A massless particle in a sum of two powers in two dimensions: local-energy bounds for a nonlocal operator

In the continuum in two dimensions (ħ = c = 1), H = |p| + V(r), where |p| = √(−∇²) and V = r³ + 4√r. Bound the lowest level E for m = 0, |m| = 1 and |m| = 3. Gaps are relative to the kinetic energy.

Bounds are rounded outwards (lower ones down, upper ones up). Gaps come from the printed numbers.

Dividing out r^|m| turns each sector into the radial problem in D = 2 + 2|m| dimensions. The kernel of |p| is negative off the diagonal, so Barta's inequality survives: E ≥ inf L, with L = V + (|p|ψ)/ψ, for any positive ψ. Take ψ = z^h Q(z), with z = a²/(a² + r²), h = (D + 1)/2 and a polynomial Q. Since z^h is the Poisson kernel, |p| acts on it by a derivative in a, and further derivatives give |p|z^(h+j) = z^h Tⱼ(z)/a, with T₀ = 2hz − 1 and Tⱼ₊₁ = Tⱼ + [Tⱼ/2 − (1 − z)(hTⱼ + zTⱼ′)]/(h + j). For each number of terms, a is chosen anew and linear programs choose Q, which is rounded to integers, and interval arithmetic proves each infimum. The tables show L at a few radii, the Ritz upper bound from the same functions, and the gap between the two bounds.

For m = 0, D = 2, and the recursion starts with T₀ = −1 + 3z, T₁ = −1/3 − 2z + 5z², T₂ = −1/5 − 3z/5 − 3z² + 7z³ and T₃ = −1/7 − 12z/35 − 6z²/7 − 4z³ + 9z⁴.
- a = 0.5 and Q = 1 give L = V + (−2 + 6z) ≥ 3.71, tightest at r ≈ 0.70. This ψ has ⟨|p|⟩ = 2 and ⟨V⟩ ≈ 2.6507.
- a = 0.4 and Q = 22 − 30z + 15z² give L = V + (−75 + 585z − 975z² + 525z³)/(2Q) ≥ 4.25, tightest at r ≈ 0.23 and 0.70.
- a = 0.5 and Q = 1 + 28606z − 99177z² + 157350z³ − 122611z⁴ + 38071z⁵ give L ≥ 4.379, tightest at r ≈ 0, 0.21, 0.45 and 0.87.
- With two or four terms the search removed under 15% of the error, so no bound is listed.
terms | L(0.08) | L(0.25) | L(0.5) | L(1) | L(2.5) | lower | upper | gap | lower bound's time
1 | 4.98 | 4.82 | 3.95 | 4.20 | 20.18 | 3.71 | 4.651 | 53% | 5 ms
3 | 4.89 | 4.26 | 4.39 | 4.68 | 20.52 | 4.25 | 4.615 | 20% | 0.2 s
6 | 4.915 | 4.394 | 4.388 | 4.422 | 16.36 | 4.379 | 4.4650 | 4.8% | 0.4 s
With up to eight terms Ritz reaches 4.4632, which leaves a gap of 4.7% of the kinetic energy, itself about 1.79.

For |m| = 1, D = 4, and the recursion starts with T₀ = −1 + 5z, T₁ = −1/5 − 2z + 7z², T₂ = −3/35 − 3z/7 − 3z² + 9z³ and T₃ = −1/21 − 4z/21 − 2z²/3 − 4z³ + 11z⁴.
- a = 0.6 and Q = 1 give L = V + (−5 + 25z)/3 ≥ 5.4, tightest at r ≈ 0.85. This ψ has ⟨|p|⟩ = 10/3 and ⟨V⟩ ≈ 3.1411.
- a = 0.8 and Q = 1 + 2z give L = V + (−7 + 5z + 70z²)/(4Q) ≥ 5.66, tightest at r ≈ 0 and 0.86.
- a = 0.6 and Q = 29 − 45z + 23z² give L = V + (−769 + 7880z − 13440z² + 7245z³)/(21Q) ≥ 6.07, tightest at r ≈ 0.41 and 0.74.
- a = 0.6 and Q = 1 + 34931z − 128973z² + 202550z³ − 152068z⁴ + 44860z⁵ give L ≥ 6.194, tightest at r ≈ 0, 0.24, 0.49 and 0.91.
- With four terms the search removed under 15% of the error, so no bound is listed.
terms | L(0.12) | L(0.4) | L(0.8) | L(1.5) | L(4) | lower | upper | gap | lower bound's time
1 | 7.73 | 6.70 | 5.42 | 7.76 | 70.52 | 5.4 | 6.475 | 39% | 9 ms
2 | 6.87 | 6.61 | 5.71 | 7.85 | 70.44 | 5.66 | 6.368 | 26% | 0.2 s
3 | 6.99 | 6.08 | 6.09 | 8.44 | 70.98 | 6.07 | 6.352 | 10% | 0.3 s
6 | 6.581 | 6.217 | 6.213 | 7.607 | 66.01 | 6.194 | 6.2587 | 2.4% | 0.5 s
With up to eight terms Ritz reaches 6.2555, which leaves a gap of 2.2% of the kinetic energy, itself about 2.74.

For |m| = 3, D = 8, and the recursion starts with T₀ = −1 + 9z, T₁ = −1/9 − 2z + 11z², T₂ = −1/33 − 3z/11 − 3z² + 13z³ and T₃ = −5/429 − 12z/143 − 6z²/13 − 4z³ + 15z⁴.
- a = 0.8 and Q = 1 give L = V + (−5 + 45z)/4 ≥ 8.13, tightest at r ≈ 1.0. This ψ has ⟨|p|⟩ = 5 and ⟨V⟩ ≈ 4.0327.
- a = 1 and Q = 1 + z give L = V + (−10 + 63z + 99z²)/(9Q) ≥ 8.42, tightest at r ≈ 0 and 0.99.
- a = 0.8 and Q = 8 − 15z + 8z² give L = V + (−1085 + 16470z − 31185z² + 17160z³)/(132Q) ≥ 8.6, tightest at r ≈ 0.91.
- a = 1.2 and Q = 15 − 142z + 405z² − 160z³ − 362z⁴ + 276z⁵ give L ≥ 8.763, tightest at r ≈ 0.68 and 1.2.
- With four terms the search removed under 15% of the error, so no bound is listed.
terms | L(0.15) | L(0.5) | L(1) | L(2) | L(5) | lower | upper | gap | lower bound's time
1 | 11.17 | 9.79 | 8.14 | 13.96 | 133.0 | 8.13 | 9.033 | 21% | 7 ms
2 | 9.77 | 9.36 | 8.43 | 14.26 | 133.1 | 8.42 | 8.912 | 11% | 0.2 s
3 | 10.82 | 8.64 | 8.63 | 14.45 | 133.3 | 8.6 | 8.876 | 6.4% | 0.3 s
6 | 9.918 | 8.908 | 8.777 | 9.144 | 134.2 | 8.763 | 8.7986 | 0.83% | 0.4 s
With up to eight terms Ritz reaches 8.7982, which leaves a gap of 0.82% of the kinetic energy, itself about 4.29.

The step from m = 0 to |m| = 1 is between 1.73 and 1.88.